Energy bounds for the spin-½ transverse-field Ising chain with bronze-mean bonds

An infinite chain has spins Sₙ of length ½ (ħ = 1). A bond of type A adds −SˣₙSˣₙ₊₁ to H, and one of type B adds −0.75 SˣₙSˣₙ₊₁. Each site adds −0.75 Sᶻₙ. The letters are those of the infinite word that A → AAAB, B → A generates. Bound the ground-state energy per site, e.

Bounds are rounded outwards (lower ones down, upper ones up). Gaps come from the printed bounds.

The word begins AAABAAABAAABAAAABAAABAAA. The letter counts transform by [[3, 1], [1, 0]], with leading eigenvalue (3 + √13)/2, so A and B have frequencies (1 + √13)/6 and (5 − √13)/6. Counting longer words in the substituted ones gives theirs likewise. Share each term equally among the windows of three spins that hold it. H is the sum of the windows' operators, so e is at least the mean of their lowest levels.

bonds | frequency | operator | lowest level
AA | (−2 + √13)/3 | −0.5 Sˣ₁Sˣ₂ − 0.5 Sˣ₂Sˣ₃ − 0.25 Sᶻ₁ − 0.25 Sᶻ₂ − 0.25 Sᶻ₃ | −0.4367
AB | (5 − √13)/6 | −0.5 Sˣ₁Sˣ₂ − 0.375 Sˣ₂Sˣ₃ − 0.25 Sᶻ₁ − 0.25 Sᶻ₂ − 0.25 Sᶻ₃ | −0.4232
BA | (5 − √13)/6 | −0.375 Sˣ₁Sˣ₂ − 0.5 Sˣ₂Sˣ₃ − 0.25 Sᶻ₁ − 0.25 Sᶻ₂ − 0.25 Sᶻ₃ | −0.4232

So e ≥ −0.4305.

On four spins equal shares give −0.4253. Shares may depend on the word, if they still add up along the chain. These optimized and rounded ones do better:

bonds | frequency | operator | lowest level
AAA | (−3 + √13)/2 | −0.25 Sˣ₁Sˣ₂ − 0.5 Sˣ₂Sˣ₃ − 0.25 Sˣ₃Sˣ₄ − 0.05 Sᶻ₁ − 0.3 Sᶻ₂ − 0.35 Sᶻ₃ − 0.05 Sᶻ₄ | −0.4230
AAB | (5 − √13)/6 | −0.25 Sˣ₁Sˣ₂ − 0.5 Sˣ₂Sˣ₃ − 0.2 Sˣ₃Sˣ₄ − 0.05 Sᶻ₁ − 0.3 Sᶻ₂ − 0.35 Sᶻ₃ | −0.3964
ABA | (5 − √13)/6 | −0.25 Sˣ₁Sˣ₂ − 0.35 Sˣ₂Sˣ₃ − 0.25 Sˣ₃Sˣ₄ − 0.05 Sᶻ₁ − 0.35 Sᶻ₂ − 0.35 Sᶻ₃ − 0.05 Sᶻ₄ | −0.4317
BAA | (5 − √13)/6 | −0.2 Sˣ₁Sˣ₂ − 0.5 Sˣ₂Sˣ₃ − 0.25 Sˣ₃Sˣ₄ − 0.35 Sᶻ₂ − 0.35 Sᶻ₃ − 0.05 Sᶻ₄ | −0.4176

So e ≥ −0.4176.

From above, cut the chain into blocks in symmetrized ground states, so that cut bonds average to zero. For example, open blocks have ground energies −0.791 for A, −0.773 for B, −1.626 for AAA, −1.608 for AAB and −1.607 for ABA. Optimized cuts give e ≤ −0.393 for blocks of up to 2 spins, −0.4042 for 4, −0.4074 for 6, −0.4091 for 8, −0.4103 for 10, −0.4105 for 12 and −0.4113 for 14. With up to six, the main blocks are AAA (39% of the spins), AAAA (35%) and ABAAA (13%). After 6 substitutions A and B become blocks of 1549 and 469 spins that tile the chain with the frequencies of A and B. On them, matrix-product states of bond dimension 16 have energies of at most −640.30 and −193.85, so the mean energy over the mean length gives e ≤ −0.41336.

In the optimized lower bounds below, each window may pass to the next any operator on their common spins, which can beat the shares printed above. A gap is the distance to −0.41336, as a fraction of |e| ≈ 0.41336.

spins | words | equal shares | gap | optimized | gap | time
3 | 3 | −0.4305 | 4.1% | −0.42271 | 2.3% | 0.1 s
4 | 4 | −0.4253 | 2.9% | −0.4171 | 0.90% | 0.1 s
5 | 5 | −0.4226 | 2.2% | −0.4150 | 0.40% | 0.3 s
6 | 6 | −0.4208 | 1.8% | −0.41408 | 0.17% | 1 s

Hence −0.41408 ≤ e ≤ −0.41336. The lower bound comes from the optimized windows of six spins in this table, by a separate certificate that is not printed.